Quantum free energy of a crystal with the Lieb structure at T = 1/4

An infinite planar crystal has lattice vectors (2, 0) and (0, 2), with A of mass 2 at (0, 0) and B of mass 1 at (1, 0), (0, 1). Each pair along a unit vector n has energy ½κ(n·(u − u′))² in its in-plane displacements, with κ = 6 at distance 1 and κ = 1 at distance √2. With ħ and Boltzmann's constant 1, bound W, the excess of the quantum over the classical free energy per mode.

Bounds are rounded outwards (lower ones down, upper ones up), and the gaps between them come from the printed numbers.

W is the mean of g = T ln(sinh y/y), y = 2√x, over the eigenvalues x = ω² of D, the matrix of force constants with each row divided by the mass of its site. As a sum of T ln(1 + x/ν²) over Matsubara frequencies ν, g(x) has derivatives of alternating sign. Since (a − b)² ≤ 2a² + 2b² for each spring, x is at most twice the highest ω² of one atom with the rest clamped, so x ≤ 28.

Site A has four springs of 6 to mass 1, so its own block of D has eigenvalues 6, 6 and it adds to tr D² 2×6² + 4×18 = 144.
Each of the two sites B has two springs of 6 to mass 2 and four springs of 1 to mass 1, so its own block of D has eigenvalues 2, 14 and it adds to tr D² 2² + 14² + 2×18 + 4×1 = 240.

For k = 0, 1, …, the moments mₖ = ⟨xᵏ⟩ begin 1, 22/3, 104, 5224/3, 91532/3, 544424, 9821164, 178626152. The means of (28 − x)xᵏ begin 62/3, 304/3, 3512/3, 54740/3, 929624/3, 5422708.

A Gauss, Radau or Lobatto rule replaces the spectrum by a few weighted nodes with the same moments up to order K, fixing none, one or both ends of x's range as nodes. The others are the roots of a polynomial that is orthogonal under the weight which vanishes at those ends. The rule integrates a Hermite interpolant of g, whose remainder has one sign, so rules with a node at 0 give lower bounds and the others upper bounds.
K = 1: Lobatto gives (31/42) g(0) + (11/42) g(28), so W ≥ 0.493.
   Gauss gives g(22/3), so W ≤ 0.759.
K = 2: Radau gives (113/234) g(0) + (121/234) g(156/11), so W ≥ 0.623.
   Radau gives (961/1074) g(152/31) + (113/1074) g(28) ≈ 0.503 + 0.198, so W ≤ 0.701.
K = 3: Lobatto gives (373/878) g(0) + 0.5333 g(439/38) + (157/3750) g(28) ≈ 0 + 0.558 + 0.079, so W ≥ 0.637.
   Gauss, from the roots of 113x² − 2202x + 4396, gives 0.6610 g(2.258) + 0.3390 g(17.23) ≈ 0.1998 + 0.4655, so W ≤ 0.666.
K = 4: Radau, from the roots of 2198x² − 47977x + 158476, gives 0.2223 g(0) + 0.4730 g(4.057) + 0.304686 g(17.7702) ≈ 0 + 0.229590 + 0.427009, so W ≥ 0.6565.
   Radau, from the roots of 15666x² − 290779x + 538352, gives 0.64136 g(2.0858) + 0.351113 g(16.4753) + 0.007531 g(28) ≈ 0.18142 + 0.46792 + 0.01418, so W ≤ 0.6636.
K = 5: Lobatto, from the roots of 269176x² − 5647426x + 16773243, gives 0.1905 g(0) + 0.4903 g(3.581) + 0.3169 g(17.40) + 0.002253 g(28) ≈ 0 + 0.2157 + 0.4380 + 0.0042, so W ≥ 0.6579.
   Gauss, from the roots of 4805x³ − 135704x² + 947071x − 1199078, gives 0.5530 g(1.621) + 0.17292 g(8.4915) + 0.27405 g(18.130) ≈ 0.12614 + 0.14578 + 0.38921, so W ≤ 0.6612.

Gaps are relative to the last row's midpoint, W ≈ 0.660, and some odd K are skipped.
K | W ≥ | W ≤ | gap/W
6 | 0.6592 | 0.6607 | 0.23%
7 | 0.65945 | 0.66003 | 0.088%
8 | 0.65977 | 0.65998 | 0.032%
10 | 0.659850 | 0.659898 | 0.0073%
12 | 0.6598685 | 0.6598754 | 0.0010%
14 | 0.6598712 | 0.6598729 | 0.00026%
16 | 0.65987170 | 0.65987200 | 4.5×10⁻⁵%
These rules and 18 exact moments took 0.2 s. The Wigner–Kirkwood series begins 11/9 − 104/45 + 83584/8505 − 104608/2025 ≈ −42.92, with growing terms. Over a range of T, K = 8 gives:
T | W ≥ | W ≤
1 | 0.276714 | 0.276715
1/2 | 0.460189 | 0.460191
1/4 | 0.65977 | 0.65998
1/8 | 0.8318 | 0.8342
1/16 | 0.9569 | 0.9636

Doubling the mass of every B changes the moments to 1, 14/3, 41, 1274/3, 55931/12, …, and K = 16 then gives 0.47737364 ≤ W′ ≤ 0.47737369. The reduced isotopic partition-function ratio r per B has ln r = 3(W − W′)/T, so 2.1899761 ≤ ln r ≤ 2.1899804, where Bigeleisen and Mayer's first-order formula gives 5.33.